Ground-state phase diagram of the Blume–Capel model on the rectangular lattice

The infinite rectangular lattice consists of the integer points (x, y), with metric R² = x² + 2y². Each site has a spin S = 0 or ±1, and H = Σ J SᵢSⱼ + Σ D Sᵢ², counting each pair once, with couplings labelled by symmetry class.

class | R² | example | pairs per site
1 | 1 | (0,0) to (1,0) | 1
2 | 2 | (0,0) to (0,1) | 1

Bound the ground-state energy per site, E₀, for all real J₁, J₂ and D.

With spatial averages Q = ⟨S²⟩ and C = ⟨SᵢSⱼ⟩, the energy per site is E = DQ + J₁C₁ + J₂C₂. An inequality that holds in every state of a small cluster can be averaged over all the cluster's symmetry images. That makes it a linear constraint on these moments in any configuration, periodic or not. Below, a, b, c, … are the values on a cluster's sites, in order, and brackets give the classes of their pairs.

On the pair a (0,0), b (1,0) [in class 1], the integer N = a−b has ⟨N⟩ = 0 and ⟨N²⟩ = 2Q − 2C₁, so N(N−1) ≥ 0 gives L₁ = Q − C₁ ≥ 0.
On (0,0), (0,1) [in class 2], (a−b)(a−b−1) ≥ 0 gives L₂ = Q − C₂ ≥ 0.
On the sites of L₂, a² + b² + 2ab ≥ 0 in all 3² states, so L₃ = Q + C₂ ≥ 0.
On the sites of L₁, a² + b² + 2ab ≥ 0 in all 3² states, so L₄ = Q + C₁ ≥ 0.

These, with the obvious 1 − Q ≥ 0, enclose a polytope with 5 vertices. As E is linear, its least value at a vertex bounds E₀ from below.

vertex | k with Lₖ = 0 | Q | C₁ | C₂ | E
I | 1, 2 | 1 | 1 | 1 | J₁ + J₂ + D
II | 1, 2, 3, 4 | 0 | 0 | 0 | 0
III | 1, 3 | 1 | 1 | −1 | J₁ − J₂ + D
IV | 2, 4 | 1 | −1 | 1 | J₂ + D − J₁
V | 3, 4 | 1 | −1 | −1 | D − J₁ − J₂

Periodic structures realize these:
I: S = −1 everywhere.
II: S = 0 everywhere.
III: S = −1 where y ≡ 0 mod 2; otherwise S = +1 (2-site cell).
IV: S = −1 where x ≡ 0 mod 2; otherwise S = +1 (2-site cell).
V: S = −1 where x + y ≡ 0 mod 2; otherwise S = +1 (2-site cell).

As all 5 are realized, the bound is always exact. A realized vertex is a ground state wherever no adjacent vertex (in brackets) is lower:
I: J₁ + J₂ + D ≤ 0 (II), J₂ ≤ 0 (III), J₁ ≤ 0 (IV).
II: J₁ + J₂ + D ≥ 0 (I), J₁ + D ≥ J₂ (III), J₂ + D ≥ J₁ (IV), D ≥ J₁ + J₂ (V).
III: J₂ ≥ 0 (I), J₂ ≥ J₁ + D (II), J₁ ≤ 0 (V).
IV: J₁ ≥ 0 (I), J₁ ≥ J₂ + D (II), J₂ ≤ 0 (V).
V: J₁ + J₂ ≥ D (II), J₁ ≥ 0 (III), J₂ ≥ 0 (IV).

The last table starts from the box in which each moment has its own range, and admits the Lₖ by cluster size. It counts the region's vertices and those that a structure realizes. The searches whose results were kept took 0.1 s.

inequalities | vertices | realized | relative volume
none | 8 | 4 | 3.00
up to 2 sites | 5 | 5 | 1.00